Certifying the spin gap of a C₉H₇ cation with two squares in the Hubbard model

The neutral parent is C₉H₇, with the SMILES [CH2]C1=C(C2=CC=C2)C=C1. Its nine carbons, numbered in that order, have one π orbital each, and the 10 bonds are 1–2–…–7, 8–9, 2–9, 3–8 and 4–7. The Hamiltonian is H = −t Σ hᵢⱼ + U Σ nᵢ↑nᵢ↓, where hᵢⱼ = Σσ (c†ᵢσ cⱼσ + h.c.) hops along a bond. Here t = 1 and U = 6, so energies are in units of t.

For eight π electrons in this finite lattice model, E(S) is the lowest energy with total spin S. Which spin lies lowest, and by how much?

Bounds are rounded outwards (lower ones down, upper ones up). Gaps and ratios come from the rounded numbers.

The Hückel levels are ±2.396, ±1.889, ±0.698, ±0.448 and 0, so eight free electrons close a shell below a gap of 0.448. Atom by atom, the frontier orbitals are (0.18, 0.08, 0.39, 0.42, −0.10, −0.46, −0.10, −0.32, −0.54) at −0.448 and (0, 0, 0, 0, 0.71, 0, −0.71, 0, 0) at 0. The table has the first four of the five possible spins.

S | multiplets | free electrons | E(S) ≤ (Lanczos vector)
0 | 5,292 | −10.86 | −5.201
1 | 7,560 | −10.41 | −5.068
2 | 2,700 | −9.27 | −4.661
3 | 315 | −6.68 | −3.873

The trial states suggest Δ = E(1) − E(0) ≈ 0.133, but a positive lower bound on Δ needs a lower bound on E(1) above −5.201. We minimize ⟨H⟩ over moments for which ⟨A†B⟩ is a positive semidefinite matrix, and verify the dual solution in interval arithmetic. The sector enters as ⟨A†Z⟩ = 0 for Z = Σnᵢ − 8 and the total Sᶻ − S and S⁺, which annihilate a multiplet's top state. Moments are averaged over the symmetry (5↔7). Rung 0 draws A and B from 1, cᵢσ, nᵢ, nᵢ↑nᵢ↓, cᵢ↑cᵢ↓ and the spins Sᵢ, and each later rung adds a family, all together with adjoints, spin-rotated images and i ↔ j.

rung | added | moments | seconds | E(0) ≥ | E(1) ≥ | Δ ≥ | Δ ≤
0 | – | 218 and 398 | 0.3 | −10.863 | −10.415 | −5.214 | 5.795
1 | nᵢ↓cᵢ↑ on the 9 atoms | 304 and 570 | 0.7 | −6.807 | −6.604 | −1.403 | 1.739
2 | Sᶻᵢcⱼ↑ + S⁻ᵢcⱼ↓ on the 10 bonds | 616 and 1226 | 3.2 | −5.964 | −5.813 | −0.612 | 0.896
3 | Sᶻᵢcₖ↑ + S⁻ᵢcₖ↓ on the 10 pairs i, k two bonds apart | 1115 and 2366 | 12 | −5.678 | −5.573 | −0.372 | 0.610
4 | c†ᵢσ cⱼσ′ and cᵢσ cⱼσ′ on the 10 bonds | 1386 and 3086 | 25 | −5.670 | −5.558 | −0.357 | 0.602
5 | nᵢcⱼ↑ on the 10 bonds | 1956 and 4276 | 59 | −5.595 | −5.477 | −0.276 | 0.527

No rung proves Δ > 0: the last leaves 0.409 between the bounds on E(1), which is 3.1 times the expected gap. The differences of each rung's two lower bounds, 0.203, 0.151, 0.105, 0.112 and 0.118 from rung 1 on, are only estimates. At rung 2, a rotation-invariant mixture with only ⟨S²⟩ ≥ 2 has 616 moments and gives E(1) ≥ −5.970, a loss of 0.157. Keeping Sᶻ = 1 but dropping the condition on S⁺ gives −5.816, a loss of 0.003.

Some uncertified moments at rung 5, beside the symmetry-averaged trial states', are:

moment | S = 0, optimum | S = 0, trial | S = 1, optimum | S = 1, trial
⟨Sᶻ₁⟩ | 0.000 | 0.000 | 0.114 | 0.093
⟨Sᶻ₂⟩ | 0.000 | 0.000 | 0.004 | −0.060
⟨Sᶻ₃⟩ | 0.000 | 0.000 | 0.069 | 0.109
⟨Sᶻ₄⟩ | 0.000 | 0.000 | 0.027 | 0.027
⟨Sᶻ₅⟩ | 0.000 | 0.000 | 0.239 | 0.271
⟨Sᶻ₆⟩ | 0.000 | 0.000 | 0.050 | 0.059
⟨Sᶻ₈⟩ | 0.000 | 0.000 | 0.103 | −0.023
⟨Sᶻ₉⟩ | 0.000 | 0.000 | 0.154 | 0.254
⟨h₁₂⟩ | 0.977 | 0.992 | 0.929 | 0.996
⟨h₂₃⟩ | 0.665 | 0.671 | 0.656 | 0.564
⟨h₂₉⟩ | 0.714 | 0.500 | 0.737 | 0.554
⟨h₃₄⟩ | 0.922 | 0.850 | 0.899 | 0.914
⟨h₃₈⟩ | 0.733 | 0.724 | 0.740 | 0.784
⟨h₄₅⟩ | 0.689 | 0.704 | 0.689 | 0.657
⟨h₅₆⟩ | 0.767 | 0.710 | 0.745 | 0.737
⟨h₈₉⟩ | 0.831 | 0.905 | 0.753 | 0.758
electrons per orbital at −0.698 | 1.388 | 1.397 | 1.352 | 1.446
electrons per orbital at −0.448 | 1.253 | 1.025 | 1.181 | 0.941
electrons per orbital at 0.000 | 0.931 | 1.000 | 0.958 | 1.000
electrons per orbital at 0.448 | 0.326 | 0.294 | 0.405 | 0.353

For other values of U the first rungs give these lower bounds on Δ.

U | E(0) ≤ | E(1) ≤ | difference | rung 1 | rung 2 | rung 3
1 | −9.166 | −8.935 | 0.231 | 0.024 | 0.137 | 0.180
2 | −7.816 | −7.734 | 0.082 | −0.499 | −0.182 | −0.080
4 | −6.167 | −6.060 | 0.107 | −1.084 | −0.466 | −0.274
8 | −4.585 | −4.456 | 0.129 | −1.593 | −0.694 | −0.436
16 | −3.473 | −3.406 | 0.067 | −1.888 | −0.821 | −0.573